Two-electron density-matrix bounds for GeH, (5e, 5o)

The bond length is set to 1.60 Å. H is the Coulomb Hamiltonian of 5 electrons in the 5 natural orbitals of a ²B₂ CASSCF/cc-pVTZ solution, with 14 inner orbitals (7 a₁, 1 a₂, 3 b₁, 3 b₂) kept full. This finite model is defined by its integrals in double precision, and its lower bounds say nothing about the continuum.

Orbitals (C2v labels; main atomic weights):
1 (a₁): σ; H 1s 46%, Ge 4s 36%
2 (a₁): σ on Ge; Ge 4s 55%, Ge 4p 35%
3 (b₂), 4 (b₁): Ge 4pπ
5 (a₁): σ*; Ge 4p 46%, H 1s 43%

The determinant Φ with occupations |22100⟩ and unpaired spins up lies at −2075.9291 hartree. E is H's lowest doublet eigenvalue, in millihartree (mEh) from there, and −E will be called the correlation energy. How closely does each positivity condition bound E, and what does it forbid?

Energy bounds are rounded outwards (lower ones down, upper ones up). The gaps and percentages that follow come from the printed numbers, and are rounded up where marked ≤ and down where marked ≥.

⟨H⟩ is linear in the one- and two-electron density matrices (the moments), so its minimum under conditions that every state obeys is a lower bound, here certified in interval arithmetic. The minimizing moments are called the optimum. With annihilators a, occupations n = a†a and their total N, ⟨B†B⟩ ≥ 0 for any linear combination B of monomials aa (D), a†a† (Q) or a†a (G). For aaa (T1) or a†aa (T2), the three-electron terms cancel in ⟨B†B + BB†⟩ ≥ 0. With S_z = S = 1/2, the sum rules are ⟨X(N↑ − 3)⟩ = ⟨X(N↓ − 2)⟩ = ⟨XS₊⟩ = 0 for X = 1 or a†a. They fix 3 ↑↑, 6 ↑↓ and 1 ↓↓ electron pairs, and 1, 6 and 3 hole pairs. The 165 distinct moments fill blocks of these sizes.
operators | A₁ | A₂ | B₁ | B₂
D, Q, ΔS_z = 0 | 11 | 2 | 6 | 6
D, Q, ΔS_z = ±1 | 3 | 1 | 3 | 3
G, ΔS_z = 0 | 22 | 4 | 12 | 12
G, ΔS_z = ±1 | 11 | 2 | 6 | 6
T1, ΔS_z = ±1/2 | 15 | 9 | 13 | 13
T1, ΔS_z = ±3/2 | 1 | 3 | 3 | 3
T2, ΔS_z = ±1/2 | 60 | 27 | 44 | 44
T2, ΔS_z = ±3/2 | 15 | 9 | 13 | 13

H couples Φ by V = 84 mEh to a function with occupations |20120⟩ that lies Δ = 491 above it, so those two alone reach about Δ/2 − √(V² + Δ²/4) = −14. Full CI (18 ²B₂ functions) gives a state Ψ with the leading weights |22100⟩ 0.958, |20120⟩ 0.023, |02102⟩ 0.0063, |11102⟩ 0.0045, |20102⟩ 0.0031, |11120⟩ 0.0028 and occupations 1.977, 1.939, 1.000, 0.053, 0.030. Ψ proves E ≤ −33.5065 and is numerically exact, so a lower bound's gap to that is its own slack. Among cheaper upper bounds, CISD (13 functions) gives −32.88 and CISDT (17 functions) gives −32.97, with excitations counted by orbital occupations.

In the ladder, Pauli caps each spin orbital at one electron. An eigenvalue is the least value of a condition's mean square over B with coefficients of norm 1, and the last column has those below −10⁻⁵ of the next two conditions, at each optimum.
conditions | E ≥ | gap | gap over −E | seconds | eigenvalues
D | −1020 | 986.4935 | 2944% | 0.02 | Q −1.5, G −3.8
D+Pauli | −603 | 569.4935 | 1700% | 0.02 | Q −0.97, G −2.2
DQ | −47.35 | 13.8435 | 41% | 0.03 | G −0.034, T1 −0.031
DG | −37.03 | 3.5235 | 11% | 0.04 | Q −0.019, T1 −0.021
DQG | −34.861 | 1.3545 | 4.0% | 0.05 | T1 −0.0033, T2 −0.0053
DQG+T1 | −33.6034 | 0.0969 | 0.29% | 0.08 | T2 −0.00032
DQG+T2 | −33.5070 | 0.0005 | 0.0015% | 0.3 | –
DQG+T1+T2 | −33.5067 | 0.0002 | ≤ 0.00060% | 0.3 | –

D alone lets orbital 2 [σ on Ge] hold 2.49 electrons, and Pauli closes 42% of the D gap.

The D+Pauli optimum violates Q, for example on orbital 1 [σ]. For B = a†₁↑a†₁↓, B†B = (1−n₁↑)(1−n₁↓) = 1 − n₁↑ − n₁↓ + n₁↑n₁↓ has the mean 0.007 in Ψ, but −0.475 in that optimum. In all, Q closes 98% of the D+Pauli gap. Imposing this inequality alone gives E ≥ −560, or 7.7% of the gain from Q.

The DQ optimum violates G, for example on orbital 3 [Ge 4pπ]. For B = a†₃↑a₃↓, B†B = (1−n₃↑)n₃↓ = n₃↓ − n₃↑n₃↓ has the mean 0.001 in Ψ, but −0.019 in that optimum. In all, G closes 90% of the DQ gap. Imposing this inequality alone gives E ≥ −46.39, or 7.7% of the gain from G.

The DG optimum violates Q, for example on orbitals 1 [σ], 2 [σ on Ge], 4 [Ge 4pπ] and 5 [σ*]. Take B₁ = a†₅↑a†₅↓, B₂ = a†₄↑a†₄↓, B₃ = a†₂↑a†₂↓ and B₄ = a†₁↑a†₁↓.
rounded mean of | Ψ | DG
B₁†B₁ = (1−n₅↑)(1−n₅↓) = 1 − n₅↑ − n₅↓ + n₅↑n₅↓ | 0.984 | 0.980
B₂†B₂ = (1−n₄↑)(1−n₄↓) = 1 − n₄↑ − n₄↓ + n₄↑n₄↓ | 0.973 | 0.967
B₃†B₃ = (1−n₂↑)(1−n₂↓) = 1 − n₂↑ − n₂↓ + n₂↑n₂↓ | 0.027 | 0.029
B₄†B₄ = (1−n₁↑)(1−n₁↓) = 1 − n₁↑ − n₁↓ + n₁↑n₁↓ | 0.007 | 0.008
B₁†B₂ = a₅↓a₅↑a†₄↑a†₄↓ = a†₄↑a†₄↓a₅↓a₅↑ | 0.006 | 0.016
B₁†B₃ = a₅↓a₅↑a†₂↑a†₂↓ = a†₂↑a†₂↓a₅↓a₅↑ | −0.055 | −0.075
B₁†B₄ = a₅↓a₅↑a†₁↑a†₁↓ = a†₁↑a†₁↓a₅↓a₅↑ | −0.080 | −0.094
B₂†B₃ = a₄↓a₄↑a†₂↑a†₂↓ = a†₂↑a†₂↓a₄↓a₄↑ | −0.151 | −0.160
B₂†B₄ = a₄↓a₄↑a†₁↑a†₁↓ = a†₁↑a†₁↓a₄↓a₄↑ | −0.014 | −0.051
B₃†B₄ = a₂↓a₂↑a†₁↑a†₁↓ = a†₁↑a†₁↓a₂↓a₂↑ | 0.006 | −0.001
For B = B₁ + B₂ + 4B₃ + 4B₄, the last column gives ⟨B†B⟩ = 0.980 + 0.967 + 16×0.029 + 16×0.008 + 2×0.016 − 8×0.075 − 8×0.094 − 8×0.160 − 8×0.051 − 32×0.001 = −0.501, against 0.305 in Ψ. In all, Q closes 62% of the DG gap. Imposing this 4×4 block alone gives E ≥ −35.95, or 50% of the gain from Q. All of Q on these 4 orbitals gives E ≥ −35.002, or 93% of that gain.

The DQG optimum violates T1, for example on orbitals 1 [σ], 2 [σ on Ge], 4 [Ge 4pπ] and 5 [σ*]. Take B₁ = a₅↑a₄↓a₁↓ and B₂ = a₄↑a₂↓a₁↓ (braces are anticommutators).
rounded mean of | Ψ | DQG
{B₁†, B₁} = n₁↓n₄↓n₅↑ + (1−n₁↓)(1−n₄↓)(1−n₅↑) = 1 − n₁↓ − n₄↓ − n₅↑ + n₁↓n₄↓ + n₁↓n₅↑ + n₄↓n₅↑ | 0.0003 | 0.0003
{B₂†, B₂} = n₁↓n₂↓n₄↑ + (1−n₁↓)(1−n₂↓)(1−n₄↑) | 0.0000 | 0.0001
{B₁†, B₂} = [n₁↓ + (1−n₁↓)]a†₄↓a†₅↑a₄↑a₂↓ = a†₄↓a†₅↑a₄↑a₂↓ | 0.0000 | −0.0016
In the last column the cross term's size exceeds the Cauchy–Schwarz limit √(0.0003×0.0001) = 0.0002. For B = B₁ + B₂, ⟨B†B + BB†⟩ = 0.0003 + 0.0001 − 2×0.0016 = −0.0028, against 0.0003 in Ψ. In all, T1 closes 93% of the DQG gap. Imposing this 2×2 block alone gives E ≥ −34.839, or 1.7% of the gain from T1. All of T1 on these 4 orbitals gives E ≥ −33.896, or 77% of that gain.

The DQG optimum violates T2, for example on orbitals 1 [σ], 2 [σ on Ge] and 5 [σ*]. Take B₁ = a†₅↑a₂↓a₁↓ and B₂ = a†₂↑a₅↓a₁↓.
rounded mean of | Ψ | DQG
{B₁†, B₁} = n₁↓n₂↓(1−n₅↑) + (1−n₁↓)(1−n₂↓)n₅↑ = n₅↑ + n₁↓n₂↓ − n₁↓n₅↑ − n₂↓n₅↑ | 0.9579 | 0.9617
{B₂†, B₂} = n₁↓(1−n₂↑)n₅↓ + (1−n₁↓)n₂↑(1−n₅↓) | 0.0045 | 0.0030
{B₁†, B₂} = −[n₁↓ + (1−n₁↓)]a†₂↑a†₂↓a₅↓a₅↑ = −a†₂↑a†₂↓a₅↓a₅↑ | 0.0545 | 0.0617
In the last column the cross term's size exceeds the Cauchy–Schwarz limit √(0.9617×0.0030) = 0.0537. For B = B₁ − 12B₂, ⟨B†B + BB†⟩ = 0.9617 + 144×0.0030 − 24×0.0617 = −0.0871, against 0.2979 in Ψ. In all, T2 closes 99.96% of the DQG gap. Imposing this 2×2 block alone gives E ≥ −34.837, or 1.8% of the gain from T2. All of T2 on these 3 orbitals gives E ≥ −34.250, or 45% of that gain.

The DQG+T1 optimum violates T2, for example on orbitals 1 [σ], 3 [Ge 4pπ] and 5 [σ*]. Take B₁ = a†₁↑a₅↓a₃↓ and B₂ = a†₅↑a₅↓a₃↓.
rounded mean of | Ψ | DQG+T1
{B₁†, B₁} = (1−n₁↑)n₃↓n₅↓ + n₁↑(1−n₃↓)(1−n₅↓) = n₁↑ − n₁↑n₃↓ − n₁↑n₅↓ + n₃↓n₅↓ | 0.98244 | 0.98215
{B₂†, B₂} = n₃↓(1−n₅↑)n₅↓ + (1−n₃↓)n₅↑(1−n₅↓) | 0.00036 | 0.00025
{B₁†, B₂} = −[n₃↓n₅↓ − (1−n₃↓)(1−n₅↓)]a†₅↑a₁↑ = (1 − n₃↓ − n₅↓)a†₅↑a₁↑ | −0.01775 | −0.01798
In the last column the cross term's size exceeds the Cauchy–Schwarz limit √(0.98215×0.00025) = 0.01567. For B = B₁ + 42B₂, ⟨B†B + BB†⟩ = 0.98215 + 1764×0.00025 − 84×0.01798 = −0.08717, against 0.12648 in Ψ. In all, T2 closes 99.8% of the DQG+T1 gap. Imposing this 2×2 block alone gives E ≥ −33.5953, or 8.4% of the gain from T2. All of T2 on these 3 orbitals gives E ≥ −33.5878, or 16% of that gain.

The optima's moments, here and above, are uncertified. In this selection, n with no arrow counts both spins, and S is an orbital's spin.
rounded mean of | Ψ | DQG+T1+T2 | DQG+T1 | DQG | DQ
n₁ | 1.977 | 1.977 | 1.977 | 1.975 | 1.957
n₂ | 1.939 | 1.939 | 1.938 | 1.935 | 1.918
n₃ | 1.000 | 1.000 | 1.000 | 1.000 | 1.008
n₄ | 0.053 | 0.053 | 0.054 | 0.058 | 0.075
n₅ | 0.030 | 0.030 | 0.030 | 0.031 | 0.042
a†₄↑a†₄↓a₂↓a₂↑ | −0.151 | −0.151 | −0.152 | −0.153 | −0.177
a†₅↑a†₅↓a₁↓a₁↑ | −0.080 | −0.080 | −0.080 | −0.084 | −0.115
a†₅↑a†₅↓a₂↓a₂↑ | −0.055 | −0.055 | −0.055 | −0.062 | −0.090
S₁·S₂ | −0.005 | −0.005 | −0.005 | −0.004 | −0.004

So −33.5067 ≤ E ≤ −33.5065. CISD provably holds at least 32.88/34.861 ≥ 94.3% of the correlation energy by DQG, and 32.88/33.5067 ≥ 98.1% by DQG+T1+T2.